A parabolic quantum dot with Dresselhaus coupling in a magnetic field

An electron in the continuum plane has H = ½π² + 18r² + 0.75(σ_xπ_x − σ_yπ_y), with π = p + 1.75(−y, x) for a field B = 3.5, Pauli matrices σ and ħ = m = e = 1. Enclose E, the lowest level with J = L_z − σ_z/2 = 1/2.

Bounds, including intermediate ones, are rounded outwards (lower ones down, upper ones up). Relative gaps and percentages come from the printed numbers.

The Fock–Darwin frequencies are Ω = √(36 + 3.0625) = 6.25 and Ω ± B/2 = 8 and 4.5. With n₊ and n₋ circular quanta, L_z = n₊ − n₋ and the energy is 6.25 + 8n₊ + 4.5n₋. The coupling raises n₊ while turning ↓ to ↑, with the squared element (0.75·8)²(n₊ + 1)/6.25 = 5.76(n₊ + 1), and raises n₋ while turning ↑ to ↓, with 1.8225(n₋ + 1). The sector is a chain with energies aᵢ and bonds bᵢ from i to i + 1:
i | n₊, n₋, spin | aᵢ | bᵢ²
0 | 0, 0, ↓ | 6.25 | 5.76
1 | 1, 0, ↑ | 14.25 | 1.8225
2 | 1, 1, ↓ | 18.75 | 11.52
3 | 2, 1, ↑ | 26.75 | 3.645
4 | 2, 2, ↓ | 31.25 | 17.28
5 | 3, 2, ↑ | 39.25 | 5.4675
6 | 3, 3, ↓ | 43.75 | 23.04

Read as a gauge field, the coupling costs 0.5625, and the diamagnetic inequality gives H ≥ 6 − 0.5625 = 5.4375. Completing a square on each mode instead leaves 6.25 − 0.72 for ↓ and 6.25 − 0.405 for ↑, so H ≥ 5.53.

Cutting the chain gives upper bounds. For lower bounds, Cauchy–Schwarz trades each bond b of the tail for shifts −w and −b²/w of its two sites. If the tail then stays above ε, there are at most as many levels below ε as negative pivots dᵢ = aᵢ − ε − bᵢ²/dᵢ₊₁.

Keep 3 sites, with w alternating between 0.55 and 0.15 from b₂ on. Site 3 becomes 26.75 − 0.15 − 11.52/0.55 ≥ 5.65454, and site 4 becomes 31.25 − 0.55 − 3.645/0.15 ≥ 6.40000. Every two sites these rise by 2.0 and 0.35. At ε = 5.57480:
  d₂ = 13.1752 − 0.55 ≈ 12.6252
  d₁ = 8.6752 − 1.8225/12.6252 ≈ 8.530846
  d₀ = 0.6752 − 5.76/8.530846 ≈ 0.0000032
With no negative pivots, E ≥ 5.57480. The plain cut at ε = 5.57525 has
  d₂ = 13.17475
  d₁ = 8.67475 − 1.8225/13.17475 ≈ 8.5364172
  d₀ = 0.67475 − 5.76/8.5364172 ≈ −0.0000061
With one negative pivot, E ≤ 5.57525.

Keep 5 sites, with w alternating between 0.52 and 0.15 from b₄ on. Site 5 becomes 39.25 − 0.15 − 17.28/0.52 ≥ 5.869230769, and site 6 becomes 43.75 − 0.52 − 5.4675/0.15 ≥ 6.780000000. Every two sites these rise by 1.4 and 0.35. At ε = 5.574804802:
  d₄ = 25.675195198 − 0.52 ≈ 25.1551952
  d₃ = 21.175195198 − 3.645/25.1551952 ≈ 21.030294712
  d₂ = 13.175195198 − 11.52/21.030294712 ≈ 12.6274140015
  d₁ = 8.675195198 − 1.8225/12.6274140015 ≈ 8.53086635919
  d₀ = 0.675195198 − 5.76/8.53086635919 ≈ 0.000000000059
With no negative pivots, E ≥ 5.574804802. The plain cut at ε = 5.574804867 has
  d₄ = 25.675195133
  d₃ = 21.175195133 − 3.645/25.6752 ≈ 21.0332293
  d₂ = 13.175195133 − 11.52/21.0332293 ≈ 12.62749036
  d₁ = 8.675195133 − 1.8225/12.62749036 ≈ 8.530867167
  d₀ = 0.675195133 − 5.76/8.530867167 ≈ −0.0000000010
With one negative pivot, E ≤ 5.574804867.

In exact arithmetic, with gaps relative to the oscillator energy 6.25:
sites | first w | lower | upper | relative gap | seconds
1 | 0.68 | 5.56 | 6.26 | 0.11 | 0.03
2 | 0.15 | 5.574 | 5.586 | 0.0019 | 0.04
3 | 0.55 | 5.57480 | 5.57525 | 7.2e-5 | 0.04
4 | 0.15 | 5.5748046 | 5.5748080 | 5.4e-7 | 0.04
5 | 0.52 | 5.574804802 | 5.574804867 | 1.0e-8 | 0.04

The eigenstate's weights on sites 0 to 4 are about 0.9258, 0.0733, 8.4e-4, 2.2e-5 and 1.3e-7 (uncertified). They give ⟨σ_z⟩ ≈ −0.853. Second-order perturbation theory from site 0 gives 6.25 − 5.76/8 ≈ 5.5300, which is below the best lower bound by 0.72% of 6.25.

The lowest level at six values of J:
J | without the coupling | lower | upper
3/2 | 14.25 | 12.98715 | 12.98716
1/2 | 6.25 | 5.57480 | 5.57481
−1/2 | 6.25 | 5.84093 | 5.84094
−3/2 | 10.75 | 9.99257 | 9.99258
−5/2 | 15.25 | 14.18384 | 14.18385
−7/2 | 19.75 | 18.40361 | 18.40362
Of these, J = 1/2 is the lowest. Any other J has n₊ ≥ 2 or n₋ ≥ 4, so its quanta carry at least 16. Completing squares with a share 0.2 of that energy absorbs the coupling, and leaves at least 6.25 + 0.8·16 + min(−0.72/0.2, −0.405/0.2) ≥ 15.450, so J = 1/2 is the ground state.